Rotational levels of ⁹Be³⁵Cl⁻ up to J = 80

For the ¹Σ⁺ state of ⁹Be³⁵Cl⁻, let ρ = r/(1.97 Å) > 0 be the scaled bond length and z = 1 − 1/ρ. At rotational quantum number J, in cm⁻¹,

H_J = 0.6062(−d²/dρ² + J(J + 1)/ρ²) + V, V = 118600z² − 194000z³ − 91000z⁴ − 33000z⁵ + 2200000z⁶.

The constant B = 0.6062 belongs to the reduced mass 7.1655 u. V was fitted to CCSD(T)/def2-TZVPPD energies from 1.70 to 2.47 Å (rms error 2 cm⁻¹ about its unrounded minimum) and made to keep a single well outside that range; the rounded numbers define H_J.

Bound the lowest eigenvalue E(J) for J ≤ 80, and the rotational constant B₀ = 0.6062⟨1/ρ²⟩ of the J = 0 state. All claims are about this model, not about experiment.

Bounds, including the coefficients of linear ones, the range of B₀'s percentage change and any figure marked "at least", are rounded outwards (lower ones down, upper ones up). Gaps and percentages come from the printed numbers.

By Sturm's theorem V ≥ 69390(z − 0.0008)² − 0.11 for all z < 1. The right side is Kratzer's potential, 69390/ρ² − 138669/ρ + 69278.91. Its 1/ρ² term joins the centrifugal one, leaving a Coulomb problem at any J. With g = 69390/0.6062 = 114467.173 and n = ½ + √(g + (J + ½)²),

E(J) ≥ 69390·0.9992²·(1 − g/n²) − 0.11.

At J = 0, n = 338.830345 and E ≥ 204.3; at J = 80, n = 348.274960 and E ≥ 3899.9. The curve 67500(z + 0.003)² − 2, also under V and with its own g = 111349.390, gives a lower bound β on the next level when n is raised by 1.

Trial functions ρ^p exp(−bρ) have rational moments. For J = 0 take p = 439.2 and b = 437, so that (878.4 − k)⟨zᵏ⁺¹⟩ = (4.4 − 2k)⟨zᵏ⟩ + k⟨zᵏ⁻¹⟩ and ⟨z⟩ = 0.00501, ⟨z²⟩ = 0.00115343, ⟨z³⟩ = 1.196×10⁻⁵, ⟨z⁴⟩ = 3.93×10⁻⁶, ⟨z⁵⟩ = 3.85×10⁻⁸ and ⟨z⁶⟩ = 2.23×10⁻⁸. The kinetic energy is 0.6062·437²/877.4 = 131.941 and ⟨V⟩ = 136.797 − 2.320 − 0.358 − 0.001 + 0.049. The sum ε, rounded up below, is an upper bound, and with the variance σ² Temple's lower bound is ε − σ²/(β − ε).

J | Kratzer's bound | p | b | ε | σ² | β | Temple's bound
0 | 204.3 | 439.2 | 437 | 266.11 | 337 | 604.5 | 265.11
20 | 456.5 | 438.2 | 435 | 517.87 | 334 | 856.3 | 516.87
40 | 1178.5 | 431.9 | 426 | 1242.84 | 342 | 1577 | 1241.81
60 | 2341.4 | 421.4 | 411 | 2422.20 | 352 | 2736.8 | 2421.07
80 | 3899.9 | 406.6 | 390 | 4023.62 | 361 | 4289.7 | 4022.26

At J = 80 the gap between the bounds, relative to the rotational energy 3757, is 3.3% with Kratzer's curve (200 ms) and 0.036% with Temple's (80 ms, given β). Mixing in the powers ρ^(p−2) to ρ^(p+2) gives [4023.3492, 4023.3536], or 0.00012% (4 ms, given β, p and b), and with ρ^(p−4) to ρ^(p+4) the gap is 2.9×10⁻⁷% (7 ms). Those nine functions give 265.899263 ≤ E(0) ≤ 265.899268, 517.653149 ≤ E(20) ≤ 517.653155, 1242.612320 ≤ E(40) ≤ 1242.612326, 2421.956703 ≤ E(60) ≤ 2421.956711 and 4023.353082 ≤ E(80) ≤ 4023.353093.

H_J is linear in λ = J(J + 1), so E is a minimum of linear functions and concave in λ. It lies above the chord from λ = 0 to 6480, and below the line given by the J = 0 trial function, whose ⟨1/ρ²⟩ is 874²/(878.4·877.4). For all 81 values of J at once,

265.899 + 0.579853λ ≤ E(J) ≤ 266.11 + 0.600827λ.

At J = 40 (λ = 1640) this reads 1216.85792 ≤ E ≤ 1251.46628. The chord loses 26 there, against 64 for Kratzer's curve.

B₀ is the slope at λ = 0, so it lies between the slopes of the chords on either side. The operator is just as well defined for the unphysical λ = ±¼. Thirteen functions give E ≥ 265.74908394 at λ = −¼, E ≤ 265.89926761 at 0 and E ≥ 266.04945087 at ¼, so 0.6007330 ≤ B₀ ≤ 0.6007347. Zero-point motion thus changes the rotational constant of ⁹Be³⁵Cl⁻ by −0.9019% to −0.9015%. Dunham's first-order estimate, with ω = 2√(0.6062·118600) and a₁ = −194000/118600 − 2, is B + 3B²(1 + a₁)/ω = 0.6007815, too high by at least 4.6×10⁻⁵.

Concavity also makes the rigid rotor E(0) + B₀λ an upper bound. Its certified excess, beside the usual centrifugal estimate (0.6062²/118600)λ², is:

J | excess | estimate
20 | [0.55396, 0.55470] | 0.54657
40 | [8.4890, 8.4919] | 8.334
60 | [42.6253, 42.6316] | 41.51
80 | [135.296, 135.308] | 130.11

At J = 80 the estimate is too low by at least 5.1.

Gaps and ratios use the printed bounds unless stated. Intermediate decimals and uncertified values are each rounded from full precision.